Inner projections for two particles in a three-dimensional trap, with Rydberg-dressed repulsion

Two particles in ℝ³ have H = ½(p₁² + p₂² + r₁² + r₂²) + V in oscillator units, with V = 500/(1 + r⁶) at distance r. E is the lowest level with relative angular momentum 3 (as for polarized fermions) and an unexcited centre of mass.

Bounds are rounded outwards (lower ones down, upper ones up). Gaps come from the printed numbers.

Write the state as f(r) times the free r³ exp(−r²/4). On f, H = 6 + K + V, and means ⟨…⟩ have the weight r⁸ exp(−r²/2). Here Krᵏ = k rᵏ − k(k + 7) rᵏ⁻², so Kr² = −18 + 2r² and Kr³ = −30r + 3r³. Its levels are 0, 2, 4, … ⟨Krᵏ⟩ = 0 and ⟨r⟩ = μ = (128/35)√(2/π) ≈ 2.917978 give ⟨r²⟩ = 9, ⟨r³⟩ = 10μ, ⟨r⁴⟩ = 99, ⟨r⁵⟩ = 120μ, ⟨r⁶⟩ = 1287, ⟨r⁷⟩ = 1680μ, ⟨r⁸⟩ = 19305, ⟨r⁹⟩ = 26880μ, ⟨r¹⁰⟩ = 328185, ⟨r¹¹⟩ = 483840μ and ⟨r¹²⟩ = 6235515.

Schwarz's inequality gives V ≥ |g⟩⟨g|/⟨g²/V⟩ for any g. Choosing g = (K − ε)f makes this weaker repulsion solvable: it lifts as many of K's levels above ε as the quadratic form G = ⟨fg⟩ + ⟨g²/V⟩ has negative directions. Try f = 1, with Kf = 0 and 1/V = (1 + r⁶)/500:
⟨(1 + r⁶)f²⟩ = ⟨1 + r⁶⟩ = 1 + 1287 = 1288.
So G = (322/125)ε² − ε, negative from 0 to 0.388. Hence E − 6 ≥ 0.388.

At ε = 0.953, one level must be lifted:
f = 1 − 0.7r² + 0.064r³
g = 11.647 − 1.92r − 0.7329r² + 0.131008r³
⟨fg⟩ ≈ −8.256483
⟨g²/V⟩ ≈ 8.256010.
G ≈ −0.000473 < 0, so E − 6 ≥ 0.953. Bazley's projection on 1, 2, 4, 8 and 16 of K's eigenfunctions gives 0.388, 0.778, 0.965, 0.9718 and 0.976112.

Building f from the first n of 1, r², r³, …, with Rayleigh–Ritz in the same, encloses E − 6. Gaps are relative to V's shift of this level, about 0.976.
n | lower | upper | gap | time
2 | 0.77 | 1.00 | 24% | 10 ms
3 | 0.953 | 0.994 | 4.2% | 10 ms
4 | 0.968 | 0.986 | 1.8% | 10 ms
6 | 0.9722 | 0.9767 | 0.46% | 20 ms
8 | 0.97588 | 0.97647 | 0.060% | 40 ms
12 | 0.976159 | 0.976216 | 0.0058% | 80 ms
16 | 0.9761919 | 0.9762005 | 0.00088% | 0.12 s
24 | 0.97619911 | 0.97619928 | 1.7×10⁻⁵% | 0.26 s
So 6.97619911 ≤ E ≤ 6.97619928.